Thermal correlation of the spin-½ anisotropic XY ferromagnet in a field on the sodalite net at T = 16

The infinite sodalite net has sites A to F in each cell (x,y,z). The bonds are A–B, A–C, A–D(1,0,0), A–E(0,0,−1), B–C(0,1,0), B–D, B–F(0,0,−1), C–E, C–F(1,0,0), D–E(0,1,0), D–F, E–F and their translates, where a bare letter means cell 0. Each site has Pauli matrices X, Y, Z, and H is the sum of −2 XᵢXⱼ − YᵢYⱼ over bonds and −2 Zᵢ over sites. Bound ⟨X₁X₂⟩, where spin 1 is on A and spin 2 is on B, in any equilibrium state at temperature T = 16 that has all of H's symmetries.

Bounds are rounded outwards (lower ones down, upper ones up), unless marked "about". Gaps come from the printed numbers.

In equilibrium no local operator a can lower the free energy, which gives the energy–entropy balance ⟨a†[H,a]⟩/T ≥ ⟨a†a⟩ ln(⟨a†a⟩/⟨aa†⟩). The right side is convex, and so at least its tangent (1 + t)⟨a†a⟩ − c⟨aa†⟩ whenever c ≥ eᵗ.

Number the nearby sites 3 = C, 4 = D(1,0,0), 5 = E(0,0,−1), 6 = C(0,1,0), 7 = D, 8 = F(0,0,−1). Then [H, X₁] = 2iZ₁Y₂ + 2iZ₁Y₃ + 2iZ₁Y₄ + 2iZ₁Y₅ − 4iY₁ and [H, Z₁] = 4iY₁X₂ − 2iX₁Y₂ + 4iY₁X₃ − 2iX₁Y₃ + 4iY₁X₄ − 2iX₁Y₄ + 4iY₁X₅ − 2iX₁Y₅, and so on. Symmetry, with complex conjugation, reduces the averages needed below to m₁ = ⟨X₁X₂⟩, m₂ = ⟨Z₁⟩, m₃ = ⟨Y₁Y₂⟩, m₄ = ⟨X₂X₃⟩, m₅ = ⟨X₂X₅⟩, m₆ = ⟨Z₁Y₂Y₃⟩, m₇ = ⟨Z₁Y₂Y₅⟩, m₈ = ⟨Z₁X₂X₃⟩, m₉ = ⟨Z₁X₂X₅⟩, m₁₀ = ⟨Z₁Z₂⟩, m₁₁ = ⟨Y₂Y₃⟩ and m₁₂ = ⟨Y₂Y₅⟩. Each inequality is scaled to whole numbers.

For a lower bound:
a = −iY₂ has ⟨a†a⟩ = 1, ⟨aa†⟩ = 1 and ⟨a†[H,a]⟩ = 16m₁ + 4m₂, and with t = 0, c = 1 gives 4m₁ + m₂ ≥ 0.
a = X₂ − iY₂ has ⟨a†a⟩ = 2 + 2m₂, ⟨aa†⟩ = 2 − 2m₂ and ⟨a†[H,a]⟩ = 8 + 16m₁ + 8m₂ + 8m₃, and with t = 1/2, c = 5/3 gives 5 + 6m₁ − 35m₂ + 3m₃ ≥ 0.
Added with weights 34, 1, these make 5 + 142m₁ − m₂ + 3m₃ ≥ 0. As no m exceeds 1 in size, m₁ ≥ −9/142, about −0.063.

For an upper bound:
a = −Y₁Y₂ − Z₁Z₂ has ⟨a†a⟩ = 2 − 2m₁, ⟨aa†⟩ = 2 − 2m₁ and ⟨a†[H,a]⟩ = 48m₁ + 8m₂ + 12m₃ − 32m₄ − 16m₅, and with t = 0, c = 1 gives 12m₁ + 2m₂ + 3m₃ − 8m₄ − 4m₅ ≥ 0.
a = X₂ − iY₂ − X₁Z₂ has ⟨a†a⟩ = 3 + 2m₁ + 2m₂, ⟨aa†⟩ = 3 − 2m₁ − 2m₂ and ⟨a†[H,a]⟩ = 16 + 36m₁ + 18m₂ + 24m₃ + 16m₄ + 8m₅ − 4m₆ − 2m₇ + 8m₈ + 4m₉, and with t = 1, c = 11/4 gives 26 − 58m₁ − 67m₂ + 12m₃ + 8m₄ + 4m₅ − 2m₆ − m₇ + 4m₈ + 2m₉ ≥ 0.
a = Z₂ + iX₁Y₂ − iY₁X₂ − Z₁ has ⟨a†a⟩ = 4 + 4m₁ + 4m₃ − 4m₁₀, ⟨aa†⟩ = 4 − 4m₁ − 4m₃ − 4m₁₀ and ⟨a†[H,a]⟩ = 24 + 72m₁ + 48m₃ + 32m₄ + 16m₅ − 24m₁₀ + 16m₁₁ + 8m₁₂, and with t = 1, c = 11/4 gives 9 − 29m₁ − 32m₃ + 4m₄ + 2m₅ − 9m₁₀ + 2m₁₁ + m₁₂ ≥ 0.
a = −iY₂ − X₁Z₂ − iY₁ − Z₁X₂ has ⟨a†a⟩ = 4 + 4m₁ + 4m₃ − 4m₁₀, ⟨aa†⟩ = 4 − 4m₁ + 4m₃ + 4m₁₀ and ⟨a†[H,a]⟩ = 16 + 64m₁ + 40m₃ + 32m₄ + 16m₅ − 16m₁₀ + 16m₁₁ + 8m₁₂, and with t = 1, c = 11/4 gives 8 − 30m₁ + 11m₃ + 4m₄ + 2m₅ + 36m₁₀ + 2m₁₁ + m₁₂ ≥ 0.
a = −iY₂ − X₁Z₂ + iY₁ + Z₁X₂ has ⟨a†a⟩ = 4 + 4m₁ − 4m₃ + 4m₁₀, ⟨aa†⟩ = 4 − 4m₁ − 4m₃ − 4m₁₀ and ⟨a†[H,a]⟩ = 16 + 64m₁ + 32m₂ + 8m₃ + 32m₄ + 16m₅ + 16m₁₀ − 16m₁₁ − 8m₁₂, and with t = 1, c = 11/4 gives 8 − 30m₁ + 4m₂ − 5m₃ + 4m₄ + 2m₅ − 36m₁₀ − 2m₁₁ − m₁₂ ≥ 0.
Added with weights 27, 2, 8, 22, 20, these make 460 − 1284m₁ − 9m₃ − 4m₆ − 2m₇ + 8m₈ + 4m₉ + 20m₁₁ + 10m₁₂ ≥ 0. As no m exceeds 1 in size, m₁ ≤ 517/1284, about 0.403.

Imposing this for every a on k connected sites, at 12 equally spaced t up to ±0.6875, with stationarity and positive density matrices on k + 1 sites, is a semidefinite program. Gaps are relative to the last interval's midpoint, 0.151.
k | shapes of k sites | unknown averages | m₁ ≥ | m₁ ≤ | gap | time
1 | 1 | 4 | −0.034 | 1.000 | 685% | 0.06 s
2 | 1 | 20 | 0.050 | 0.312 | 174% | 0.1 s
3 | 2 | 137 | 0.075 | 0.227 | 101% | 3 s

At k = 3, the range is [−0.950, 0.950] without the balance inequalities, [0.074, 0.846] with only the negative t, [0.068, 0.229] with only the positive t, and [0.074, 0.236] with four t up to ±0.5625. Leaving out stationarity gives [0.073, 0.231]. At other temperatures, with the t spaced to suit, it is [0.027, 0.036] at T = 64, [0.049, 0.083] at T = 32, [0.089, 0.645] at T = 8 and [0.085, 0.938] at T = 4.